Order of two Bloch levels at k = (0, 1, 0) in a base-centred monoclinic lattice with space group Cc

A particle in the infinite continuum has H = −∇² + V, with

V = 1.5 C₁ + C₂ − C₃
C₁ = sin x cos y
C₂ = sin(x − z) sin y
C₃ = cos(x + z) sin y

The coordinates are the phases bᵢ·r of the conventional cell's reciprocal basis, so ∇² = ∂x² + 0.5∂x∂z + 0.75∂y² + 2∂z², with energies in units of ħ²b₁²/2m. Reciprocal vectors G = (h, j, l) have integer entries with h + j even, and |G|² = h² + 0.5hl + 0.75j² + 2l².

At Bloch vector k = (0, 1, 0), sector A is even under (x, y, z) → (x, −y, z + π). Sector B is odd under (x, −y, z + π). Bound their lowest levels, E_A and E_B, and Δ = E_B − E_A.

Bounds are rounded outwards (lower ones down, upper ones up). Percentages, and bounds on Δ for this V, come from the printed numbers.

Term by term V ≥ −(1.5×1 + 1×1 + 1×1) = −3.5, and subdividing the cell proves V ≥ v = −2.33.

Sector A has symmetrized waves of kinetic energy 0.75, 1, 1, …, of which ten are needed.

function | kinetic energy t | mean square
f₁ = cos y | 0.75 | 1/2
f₂ = sin x | 1 | 1/2
f₃ = sin y sin z | 2.75 | 1/4
f₄ = sin y cos z | 2.75 | 1/4
f₅ = sin x cos 2y | 4 | 1/4
f₆ = cos 2x cos y | 4.75 | 1/4
f₇ = sin(x − z) sin 2y | 5.5 | 1/4
f₈ = cos(2x − z) sin y | 5.75 | 1/4
f₉ = cos(x + z) sin 2y | 6.5 | 1/4
f₁₀ = sin(2x + z) sin y | 7.75 | 1/4

C₁f₁ = (1/2) f₂ + (1/2) f₅
C₂f₁ = (1/2) f₇
C₃f₁ = (1/2) f₉
Vf₁ = 0.75 f₂ + 0.75 f₅ + 0.5 f₇ − 0.5 f₉
C₁f₂ = (1/2) f₁ − (1/2) f₆
C₂f₂ = (1/2) f₄ − (1/2) f₈
C₃f₂ = −(1/2) f₃ + (1/2) f₁₀
Vf₂ = 0.75 f₁ + 0.5 f₃ + 0.5 f₄ − 0.75 f₆ − 0.5 f₈ − 0.5 f₁₀

So f₁ has energy θ = 0.75, and squared couplings (after normalization) w₂ = 0.75² = 0.5625, w₅ = 0.75²/2 = 0.28125, w₇ = 0.5²/2 = 0.125 and w₉ = 0.5²/2 = 0.125. Orthogonal to f₁ and f₂, H ≥ t + v ≥ 1 − 2.33 = −1.33. So E = −1.34 is a lower bound if the Schur complement of H − E on f₁ and f₂ is nonnegative. Each other function lowers that by at most the product of its couplings over t + v − E, which leaves 1/2 × [[a, b], [b, c]], with
a = 2.09 − 0.28125/3.01 − 0.125/4.51 − 0.125/5.51 ≥ 1.946
c = 2.34 − 0.25/1.76 − 0.28125/3.76 − 0.125/4.76 − 0.125/6.76 ≥ 2.078
b = 0.75
As a > 0 and ac ≥ b², E_A ≥ −1.34. From above, f₁ + u f₂ has energy (0.75 + 1.5 u + u²)/(1 + u²), and u = −0.85 gives E_A ≤ 0.12.

Sector B starts at t = 0.75, 2.5, 2.5, …, of which eleven are needed.

function | t | mean square
g₁ = sin y | 0.75 | 1/2
g₂ = sin(x − z) | 2.5 | 1/2
g₃ = cos y cos z | 2.75 | 1/4
g₄ = cos(x + z) | 3.5 | 1/2
g₅ = sin x sin 2y | 4 | 1/4
g₆ = sin 2x sin y | 4.75 | 1/4
g₇ = sin(x − z) cos 2y | 5.5 | 1/4
g₈ = cos(2x − z) cos y | 5.75 | 1/4
g₉ = cos(x + z) cos 2y | 6.5 | 1/4
g₁₀ = sin y sin 2z | 8.75 | 1/4
g₁₁ = cos(2x − 2z) sin y | 10.75 | 1/4

C₁g₁ = (1/2) g₅
C₂g₁ = (1/2) g₂ − (1/2) g₇
C₃g₁ = (1/2) g₄ − (1/2) g₉
Vg₁ = 0.5 g₂ − 0.5 g₄ + 0.75 g₅ − 0.5 g₇ + 0.5 g₉
C₁g₂ = (1/2) g₃ − (1/2) g₈
C₂g₂ = (1/2) g₁ − (1/2) g₁₁
C₃g₂ = (1/2) g₆ − (1/2) g₁₀
Vg₂ = 0.5 g₁ + 0.75 g₃ − 0.5 g₆ − 0.75 g₈ + 0.5 g₁₀ − 0.5 g₁₁

Here θ = 0.75, and w₂ = 0.5² = 0.25, w₄ = 0.5² = 0.25, w₅ = 0.75²/2 = 0.28125, w₇ = 0.5²/2 = 0.125 and w₉ = 0.5²/2 = 0.125. Keeping g₁ and g₂, with E = 0.089 below 2.5 − 2.33:
a = 0.661 − 0.25/1.081 − 0.28125/1.581 − 0.125/3.081 − 0.125/4.081 ≥ 0.1806
c = 2.411 − 0.28125/0.331 − 0.125/2.331 − 0.28125/3.331 − 0.125/6.331 − 0.125/8.331 ≥ 1.3884
b = 0.5
As a > 0 and ac ≥ b², E_B ≥ 0.089. From above, g₁ + u g₂ has energy (0.75 + u + 2.5 u²)/(1 + u²), and u = −0.27 gives E_B ≤ 0.618.

So far −0.031 ≤ Δ ≤ 1.958, which leaves the order open. Now let P project on a sector's n functions of least kinetic energy, listed above or not. Ritz's upper bound ignores the rest. Schur's lower bound keeps the couplings to them, but lowers V to −2.33 among them. Aronszajn's lowers W = V + 2.33 ≥ 0 to WP(PWP)⁻¹PW, and also bounds the second level, which Temple's inequality needs.

sector | n | Ritz (upper) | Schur | Aronszajn | Temple | (upper − best lower)/splitting | time
A | 1 | 0.75 | −1.59 | −1.36 | no bound | 490% | 4 ms
A | 3 | 0.12 | −0.31 | −0.21 | −3.43 | 77% | 4 ms
A | 7 | 0.04 | −0.09 | −0.08 | −0.64 | 28% | 4 ms
A | 16 | −0.031 | −0.044 | −0.044 | −0.129 | 3.0% | 5 ms
A | 36 | −0.03974 | −0.04050 | −0.04047 | −0.05058 | 0.17% | 7 ms
A | 85 | −0.0403643 | −0.0403693 | −0.0403692 | −0.0404959 | 0.0011% | 18 ms
B | 1 | 0.75 | −0.25 | −0.11 | no bound | 200% | 4 ms
B | 3 | 0.62 | 0.08 | 0.18 | no bound | 102% | 4 ms
B | 7 | 0.53 | 0.24 | 0.28 | −0.04 | 58% | 4 ms
B | 17 | 0.400 | 0.386 | 0.387 | 0.343 | 3.0% | 5 ms
B | 40 | 0.39068 | 0.38965 | 0.38968 | 0.38256 | 0.23% | 8 ms
B | 89 | 0.3898144 | 0.3898061 | 0.3898062 | 0.3896976 | 0.0019% | 19 ms

Hence 0.4301705 ≤ Δ ≤ 0.4301836, and A is lower. The table's percentages take the splitting as 0.43017705. Among all the levels at this k (uncertified), E_A is band 1 and E_B is band 2.

First-order perturbation theory gives Δ = 0, missing the splitting. Second order gives 0.75 − 0.5625/0.25 − 0.28125/3.25 − 0.125/4.75 − 0.125/5.75 ≈ −1.6346 for A, which is provably too low, by about 371% of |Δ|. For B it gives 0.75 − 0.25/1.75 − 0.25/2.75 − 0.28125/3.25 − 0.125/4.75 − 0.125/5.75 ≈ 0.3816, which is provably too low, by about 1.9% of |Δ|.

By Hellmann–Feynman, ⟨C⟩ is a level's slope in that term's amplitude. Every term has mean 0 in f₁ and g₁. The means in the converged states are uncertified, and the last column is proved.

term | mean in state A | in state B | Δ without the term
C₁ | −0.57 | −0.13 | [−0.210, −0.209]
C₂ | −0.09 | −0.30 | [0.545, 0.546]
C₃ | 0.08 | 0.21 | [0.498, 0.499]

Removing C₁ reverses the order.